Handy–Bessis bounds for the well 0.1 cosh 3x + 10 cosh 2x − cosh x

A particle on the whole line has H = ½p² + V, with V = 0.1 cosh 3x + 10 cosh 2x − cosh x and ħ = m = 1. Bound the lowest level, E₀.

Bounds, including derived ones, are rounded outwards (lower ones down, upper ones up). Widths come from the printed numbers.

In z = eˣ the potential is 0.05z³ + 5z² − 0.5z − 0.5z⁻¹ + 5z⁻² + 0.05z⁻³, and a prime is d/dx = z d/dz. The lowest state has no node, so μₜ = ∫zᵗψ dx are the moments of a positive measure. For a test function h, (H − E)h = R with
  R = −0.5h″ + (0.05z³ + 5z² − 0.5z − 0.5z⁻¹ + 5z⁻² + 0.05z⁻³ − E)h.
At E = E₀, ∫Rψ dx = 0. Taking h = zᵗ for any integer t gives
  0.05μₜ₊₃ + 5μₜ₊₂ − 0.5μₜ₊₁ − [0.5t² + E]μₜ − 0.5μₜ₋₁ + 5μₜ₋₂ + 0.05μₜ₋₃ = 0
With μ₀ = 1 and μ₋ₜ = μₜ, in terms of E, μ₁ and μ₂,
  μ₃ = 10E + 10μ₁ − 100μ₂
  μ₄ = 10 − 1000E − 1090μ₁ + 20Eμ₁ + 10009μ₂
  μ₅ = −1100 + 100100E + 109109μ₁ − 2000Eμ₁ − 1001860μ₂ + 20Eμ₂
  μ₆ = 110099 − 10019100E + 200E² − 10921000μ₁ + 200400Eμ₁ + 100277100μ₂ − 4000Eμ₂
  μ₇ = −11019300 + 1002751300E − 40000E² + 1093016789μ₁ − 20078600Eμ₁ + 400E²μ₁ − 10036128260μ₂ + 600380Eμ₂

Their Hankel matrix must be positive, also when weighted by z. Where that fails, some h has R > 0, which the integral above forbids at E₀. At E = 10.6,
  h = z² − 5z + 8.6 − 5z⁻¹ + z⁻²
  h″ = 4z² − 5z − 5z⁻¹ + 4z⁻²
  R = 0.05z⁵ + 4.75z⁴ − 25.07z³ + 32.65z² + 25.75z − 76.16 + 25.75z⁻¹ + 32.65z⁻² − 25.07z⁻³ + 4.75z⁻⁴ + 0.05z⁻⁵
R is positive for z > 0, with minimum 0.10 at z ≈ 1.00. As h > 0 too, the local energy E + R/h exceeds E, and E₀ > 10.6 (Barta).
At E = 12.3,
  h = z⁶ − 20z⁵ + 172z⁴ − 833z³ + 2500.6z² − 4823.5z + 6015.2 − 4823.5z⁻¹ + 2500.6z⁻² − 833z⁻³ + 172z⁻⁴ − 20z⁻⁵ + z⁻⁶
  h″ = 36z⁶ − 500z⁵ + 2752z⁴ − 7497z³ + 10002.4z² − 4823.5z − 4823.5z⁻¹ + 10002.4z⁻² − 7497z⁻³ + 2752z⁻⁴ − 500z⁻⁵ + 36z⁻⁶
  R = 0.05z⁹ + 4z⁸ − 91.9z⁷ + 798.05z⁶ − 3630.47z⁵ + 9201.725z⁴ − 11258.59z³ − 2236.505z² + 29334.03z − 44240.76 + 29334.03z⁻¹ − 2236.505z⁻² − 11258.59z⁻³ + 9201.725z⁻⁴ − 3630.47z⁻⁵ + 798.05z⁻⁶ − 91.9z⁻⁷ + 4z⁻⁸ + 0.05z⁻⁹
R is positive for z > 0, with minimum 0.020 at z ≈ 1.00. Also h > 0, so E₀ > 12.3.
At E = 14,
  h = z³ − 8z² + 24.8z − 36.08 + 24.8z⁻¹ − 8z⁻² + z⁻³
  h″ = 9z³ − 32z² + 24.8z + 24.8z⁻¹ − 32z⁻² + 9z⁻³
  R = 0.05z⁶ + 4.6z⁵ − 39.26z⁴ + 107.696z³ − 64.06z² − 208.96z + 400.42 − 208.96z⁻¹ − 64.06z⁻² + 107.696z⁻³ − 39.26z⁻⁴ + 4.6z⁻⁵ + 0.05z⁻⁶
R is positive for z > 0, with minimum 0.052 at z ≈ 0.675 and 1.48. Here h changes sign at z ≈ 0.527 and 1.90. Kept only where h < 0, so that hR < 0, the test function is a trial state of energy below E, so E₀ < 14.
At E = 12.42,
  h = z⁷ − 24z⁶ + 254z⁵ − 1557z⁴ + 6114z³ − 16070.4z² + 28725.7z − 34914.8 + 28725.7z⁻¹ − 16070.4z⁻² + 6114z⁻³ − 1557z⁻⁴ + 254z⁻⁵ − 24z⁻⁶ + z⁻⁷
  h″ = 49z⁷ − 864z⁶ + 6350z⁵ − 24912z⁴ + 55026z³ − 64281.6z² + 28725.7z + 28725.7z⁻¹ − 64281.6z⁻² + 55026z⁻³ − 24912z⁻⁴ + 6350z⁻⁵ − 864z⁻⁶ + 49z⁻⁷
  R = 0.05z¹⁰ + 3.8z⁹ − 107.8z⁸ + 1167.23z⁷ − 6876.72z⁶ + 24232.3z⁵ − 50425.725z⁴ + 48516.38z³ + 33405.303z² − 172326.314z + 244823.516 − 172326.314z⁻¹ + 33405.303z⁻² + 48516.38z⁻³ − 50425.725z⁻⁴ + 24232.3z⁻⁵ − 6876.72z⁻⁶ + 1167.23z⁻⁷ − 107.8z⁻⁸ + 3.8z⁻⁹ + 0.05z⁻¹⁰
R is positive for z > 0, with minimum 0.12 at z ≈ 0.504 and 1.98. Here h changes sign at z ≈ 0.360 and 2.78, so E₀ < 12.42.
The table has the best bounds found as more moments are used, each with an exactly checked h. Diagonalization guides the search for E. The interval's width is relative to the first excitation energy, E₁ − E₀ ≈ 6.80.

moments | matrix size | E₀ | width | seconds
z⁻³ to z³ | 4 | ≥ 9.0 | — | 0.03
z⁻⁴ to z⁴ | 5 | ≥ 9.0 | — | 0.04
z⁻⁵ to z⁵ | 6 | ≥ 11.1 | — | 0.03
z⁻⁶ to z⁶ | 7 | [11.1, 13.6] | 0.37 | 0.04
z⁻⁷ to z⁷ | 8 | [12.06, 13.6] | 0.23 | 0.05
z⁻⁸ to z⁸ | 9 | [12.06, 12.55] | 0.072 | 0.07
z⁻¹⁰ to z¹⁰ | 11 | [12.32, 12.408] | 0.013 | 0.1
z⁻¹² to z¹² | 13 | [12.375, 12.3877] | 0.0019 | 0.1
z⁻¹⁴ to z¹⁴ | 15 | [12.3832, 12.38491] | 2.5×10⁻⁴ | 0.2
z⁻¹⁶ to z¹⁶ | 17 | [12.38429, 12.38452] | 3.4×10⁻⁵ | 0.2

With moments from z⁻⁸ to z⁸: without the matrix weighted by z, only E₀ ≥ 10.8 is found.

Let E* be the lowest level for V = 0.1 cosh 3x + 10 cosh 2x − 0.5 cosh x. With test functions h,
  R = −0.5h″ + (0.05z³ + 5z² − 0.25z − 0.25z⁻¹ + 5z⁻² + 0.05z⁻³ − E)h
  0.05μₜ₊₃ + 5μₜ₊₂ − 0.25μₜ₊₁ − [0.5t² + E]μₜ − 0.25μₜ₋₁ + 5μₜ₋₂ + 0.05μₜ₋₃ = 0
  μ₃ = 10E + 5μ₁ − 100μ₂
  μ₄ = 5 − 1000E − 590μ₁ + 20Eμ₁ + 10004μ₂
  μ₅ = −600 + 100050E + 59029μ₁ − 2000Eμ₁ − 1000860μ₂ + 20Eμ₂
At E = 12.4,
  h = z⁴ − 12z³ + 58.5z² − 146.7z + 200.04 − 146.7z⁻¹ + 58.5z⁻² − 12z⁻³ + z⁻⁴
  h″ = 16z⁴ − 108z³ + 234z² − 146.7z − 146.7z⁻¹ + 234z⁻² − 108z⁻³ + 16z⁻⁴
  R = 0.05z⁷ + 4.4z⁶ − 57.325z⁵ + 267.765z⁴ − 535.573z³ + 195.14z² + 1037.27z − 1823.346 + 1037.27z⁻¹ + 195.14z⁻² − 535.573z⁻³ + 267.765z⁻⁴ − 57.325z⁻⁵ + 4.4z⁻⁶ + 0.05z⁻⁷
R is positive for z > 0, with minimum 0.11 at z ≈ 1.00. Also h > 0, so E* > 12.4.
At E = 13.1,
  h = z⁵ − 15z⁴ + 96z³ − 338.7z² + 714.1z − 917.228 + 714.1z⁻¹ − 338.7z⁻² + 96z⁻³ − 15z⁻⁴ + z⁻⁵
  h″ = 25z⁵ − 240z⁴ + 864z³ − 1354.8z² + 714.1z + 714.1z⁻¹ − 1354.8z⁻² + 864z⁻³ − 240z⁻⁴ + 25z⁻⁵
  R = 0.05z⁸ + 4.25z⁷ − 70.45z⁶ + 441.215z⁵ − 1365.545z⁴ + 1928.4636z³ + 286.46z² − 5364.963z + 8281.2368 − 5364.963z⁻¹ + 286.46z⁻² + 1928.4636z⁻³ − 1365.545z⁻⁴ + 441.215z⁻⁵ − 70.45z⁻⁶ + 4.25z⁻⁷ + 0.05z⁻⁸
R is positive for z > 0, with minimum 0.016 at z ≈ 0.772 and 1.30. Here h changes sign at z ≈ 0.419 and 2.39, so E* < 13.1.
Moments from z⁻¹⁶ to z¹⁶ put E* in [12.90293, 12.90317], and E* − E₀ in [0.51841, 0.51888].